Glauber dynamics of a lattice gas on the square lattice

Every site of the square lattice (each site has 4 neighbours) has a particle (●) or none (○). A configuration's weight has a factor 1/4 per bond with both ends occupied. At rate 1 each site is redrawn given the rest. Bound the generator's least nonzero decay rate Δ, for all large periodic systems whose sides are multiples of 6 cells.

All bounds and ranges are rounded outwards (lower limits down, upper ones up). The percentage width comes from the printed bounds.

Dobrushin's bound. A one-site difference between two coupled copies heals at rate 1. It spreads to a neighbour no faster than its influence, the total variation by which it changes that neighbour's law. So Δ ≥ 1 − Σ influence. Throughout, outside neighbours are treated as independent, even if shared or adjacent, which only adds cases. A site's law, as one neighbour (the partner) changes, with one row for each value of its odds:
other neighbours | odds ●:○ without the partner | P(●) if the partner is ●, ○ | influence
●●● | 1:64 | 1/257, 1/65 | 192/16705
●●○ | 1:16 | 1/65, 1/17 | 48/1105
●○○ | 1:4 | 1/17, 1/5 | 12/85
○○○ | 1:1 | 1/5, 1/2 | 3/10
Here 1 − (4·0.3) is −1/5, so it fails.

Pairs. Minus the generator is a sum H of projectors hₓ = 1 − (conditional average over site x), which commute unless adjacent, so H² ≥ H + Σ{h,h′} over bonds. Also {h,h′} ≥ −c(h + h′), with c the two sites' maximal correlation given the rest. The largest distinct values:
their odds without each other | joint weights | c²
1:1, 1:1 | [[1,4], [4,4]] | 12²/(5·8·5·8) = 9/100
So the largest c equals the largest influence, and this gains nothing on Dobrushin.

The coefficient of h may depend on the other sites, which h leaves alone. An exact check shows {h,h′} + ah + a′h′ ≥ 0 with these a, listed by the site's odds without its partner, for partner ●, ○:
1:64 → 0.218, 0.011; 1:16 → 0.288, 0.04; 1:4 → 0.397, 0.123; 1:1 → 0.505, 0.219
Over its bonds, a site's a add up to 4·0.218 = 0.872 amid ●●●●; 0.011 + 3·0.288 = 0.875 amid ●●●○; 2·0.04 + 2·0.397 = 0.874 amid ●●○○; 3·0.123 + 0.505 = 0.874 amid ●○○○; 4·0.219 = 0.876 amid ○○○○. The largest possible sum is 0.876, so Δ ≥ 0.124.

Clusters. A semidefinite program shares the products in H² among the bonds and the connected sets of k sites, so that each set's Σb{h,h′} + Σah is ≥ 0 for every boundary. Then Δ ≥ 1 − Σa, summed over the sets that contain a site.
k | shapes | boundary cases | Δ ≥ (each a constant) | Δ ≥ (each a depends on the neighbours) | unknowns in the latter | seconds
2 | 1 | 10 | fails (≈ −0.20) | 0.127 | 8 | 0.02
3 | 1 | 40 | fails (≈ −0.057) | 0.162 | 27 | 0.09
4 | 3 | 149 | 0.0807 | 0.190 | 61 | 1
5 | 4 | 663 | 0.192 | 0.216 | 153 | 40
Without the positive products of non-neighbours, k = 5 gives 0.155.

Upper bound. Δ ≤ ⟨H²⟩/⟨H⟩ for any test function. Take Σεₓuₓ, with u = 1, 0 on ●, ○ and ε alternating in sign. With dₓ = hₓuₓ, the ratio is 1 + 2Σ_bonds Re(ε*ε′)⟨dd′⟩/Σ_sites |ε|²⟨d²⟩. Each average lies between its extremes over all boundary conditions of a surrounding patch:
patch | ⟨d²⟩ | ⟨dd′⟩ | Δ ≤
8 sites (0.01 s) | 0.097 to 0.235 | 0.0167 to 0.059 | 0.716
10 sites (0.01 s) | 0.098 to 0.219 | 0.0171 to 0.0538 | 0.688
14 sites (0.02 s) | 0.101 to 0.19 | 0.0176 to 0.0432 | 0.630
20 sites (0.3 s) | 0.125 to 0.187 | 0.0189 to 0.033 | 0.596
Per cell, the last is 1 + (−4·0.0189)/(0.187). So 0.216 ≤ Δ ≤ 0.596, a width of 64% of the upper bound.